Testing nine moments of four fermion modes

The c are fermion operators, and n = c†c. Does any state have these means?
  (a) ⟨n₁⟩ = 0.8, ⟨n₂⟩ = 0.8, ⟨n₃⟩ = 0.65, ⟨n₁n₄⟩ = 0.4, ⟨n₂n₃⟩ = 0.15, ⟨n₃n₄⟩ = 0.25, ⟨c†₁c₃⟩ = 0.15, ⟨n₄c†₁c₃⟩ = −0.1, ⟨c†₁c†₃c₄c₂⟩ = 0.5
  (b) ⟨n₁⟩ = 1, ⟨n₂⟩ = 0.35, ⟨n₃⟩ = 1, ⟨n₁n₄⟩ = 0.7, ⟨n₂n₃⟩ = 0.05, ⟨n₃n₄⟩ = 0, ⟨c†₁c₃⟩ = −0.25, ⟨n₄c†₁c₃⟩ = 0.1, ⟨c†₁c†₃c₄c₂⟩ = −0.25
  (c) ⟨n₁⟩ = 0.85, ⟨n₂⟩ = 0.3, ⟨n₃⟩ = 0.55, ⟨n₁n₄⟩ = 0.2, ⟨n₂n₃⟩ = 0.05, ⟨n₃n₄⟩ = 0.05, ⟨c†₁c₃⟩ = 0, ⟨n₄c†₁c₃⟩ = 0.1, ⟨c†₁c†₃c₄c₂⟩ = −0.15
  (d) ⟨n₁⟩ = 0.5, ⟨n₂⟩ = 0.4, ⟨n₃⟩ = 0.94, ⟨n₁n₄⟩ = 0.26, ⟨n₂n₃⟩ = 0.3, ⟨n₃n₄⟩ = 0.54, ⟨c†₁c₃⟩ = −0.32, ⟨n₄c†₁c₃⟩ = −0.02, ⟨c†₁c†₃c₄c₂⟩ = −0.1

(a) For A = x₁·c†₃c₂ + x₂·c†₄c₁ + x₃·c†₄c₃ with real x, every state has ⟨A†A⟩ = xᵀMx ≥ 0 (the G condition). Here Mᵢⱼ is the real part of ⟨Oᵢ†Oⱼ⟩, for the operators O in A. The given means are real, so the adjoint of each operator has the same mean:
  M₁₁ = ⟨n₂⟩ − ⟨n₂n₃⟩; M₁₂ = −⟨c†₁c†₃c₄c₂⟩; M₁₃ = 0
  M₂₂ = ⟨n₁⟩ − ⟨n₁n₄⟩; M₂₃ = ⟨c†₁c₃⟩ − ⟨n₄c†₁c₃⟩
  M₃₃ = ⟨n₃⟩ − ⟨n₃n₄⟩
With the given numbers, M = [[0.65, −0.5, 0], [−0.5, 0.4, 0.25], [0, 0.25, 0.4]]. No principal 2 × 2 minor is negative. Completing squares,
  20xᵀMx = (1/8)(5x₂ + 8x₃)² + (1/13)(13x₁ − 10x₂)² − (293/104)x₂².

The squared forms are independent, so a negative coefficient makes xᵀMx negative for some x, and no state has these means. For example, A = c†₃c₂ + c†₄c₁ − c†₄c₃ demands ⟨n₁⟩ + ⟨n₂⟩ + ⟨n₃⟩ − 2⟨c†₁c₃⟩ − ⟨n₁n₄⟩ − ⟨n₂n₃⟩ − ⟨n₃n₄⟩ + 2⟨n₄c†₁c₃⟩ − 2⟨c†₁c†₃c₄c₂⟩ ≥ 0, but 0.8 + 0.8 + 0.65 − 2·0.15 − 0.4 − 0.15 − 0.25 + 2·(−0.1) − 2·0.5 = −0.05.

(b) With the given numbers, M = [[0.3, 0.25, 0], [0.25, 0.3, −0.35], [0, −0.35, 1]]. Completing squares,
  20xᵀMx = (1/6)(6x₁ + 5x₂)² + (1/66)(11x₂ − 42x₃)² − (74/11)x₃².

No state has these means: A = 2c†₃c₂ − 3c†₄c₁ − c†₄c₃ demands 9⟨n₁⟩ + 4⟨n₂⟩ + ⟨n₃⟩ + 6⟨c†₁c₃⟩ − 9⟨n₁n₄⟩ − 4⟨n₂n₃⟩ − ⟨n₃n₄⟩ − 6⟨n₄c†₁c₃⟩ + 12⟨c†₁c†₃c₄c₂⟩ ≥ 0, but 9 + 4·0.35 + 1 + 6·(−0.25) − 9·0.7 − 4·0.05 − 6·0.1 + 12·(−0.25) = −0.2.

(c) With the given numbers, M = [[0.25, 0.15, 0], [0.15, 0.65, −0.1], [0, −0.1, 0.5]]. Completing squares,
  20xᵀMx = (1/5)(5x₁ + 3x₂)² + (2/5)(−x₂ + 5x₃)² + (54/5)x₂².

No square has a negative coefficient, which proves nothing by itself. But the means are those of 2|1100⟩ + 3|1010⟩ + 2|1001⟩ + |0110⟩ − |0101⟩ + |0011⟩ (created in the order of the modes), of squared norm 20.

(d) With the given numbers, M = [[0.1, 0.1, 0], [0.1, 0.24, −0.3], [0, −0.3, 0.4]]. Completing squares,
  50xᵀMx = 5(x₁ + x₂)² + (5/4)(−3x₂ + 4x₃)² − (17/4)x₂².

No state has these means: A = c†₃c₂ − c†₄c₁ − c†₄c₃ demands ⟨n₁⟩ + ⟨n₂⟩ + ⟨n₃⟩ + 2⟨c†₁c₃⟩ − ⟨n₁n₄⟩ − ⟨n₂n₃⟩ − ⟨n₃n₄⟩ − 2⟨n₄c†₁c₃⟩ + 2⟨c†₁c†₃c₄c₂⟩ ≥ 0, but 0.5 + 0.4 + 0.94 + 2·(−0.32) − 0.26 − 0.3 − 0.54 − 2·(−0.02) + 2·(−0.1) = −0.06.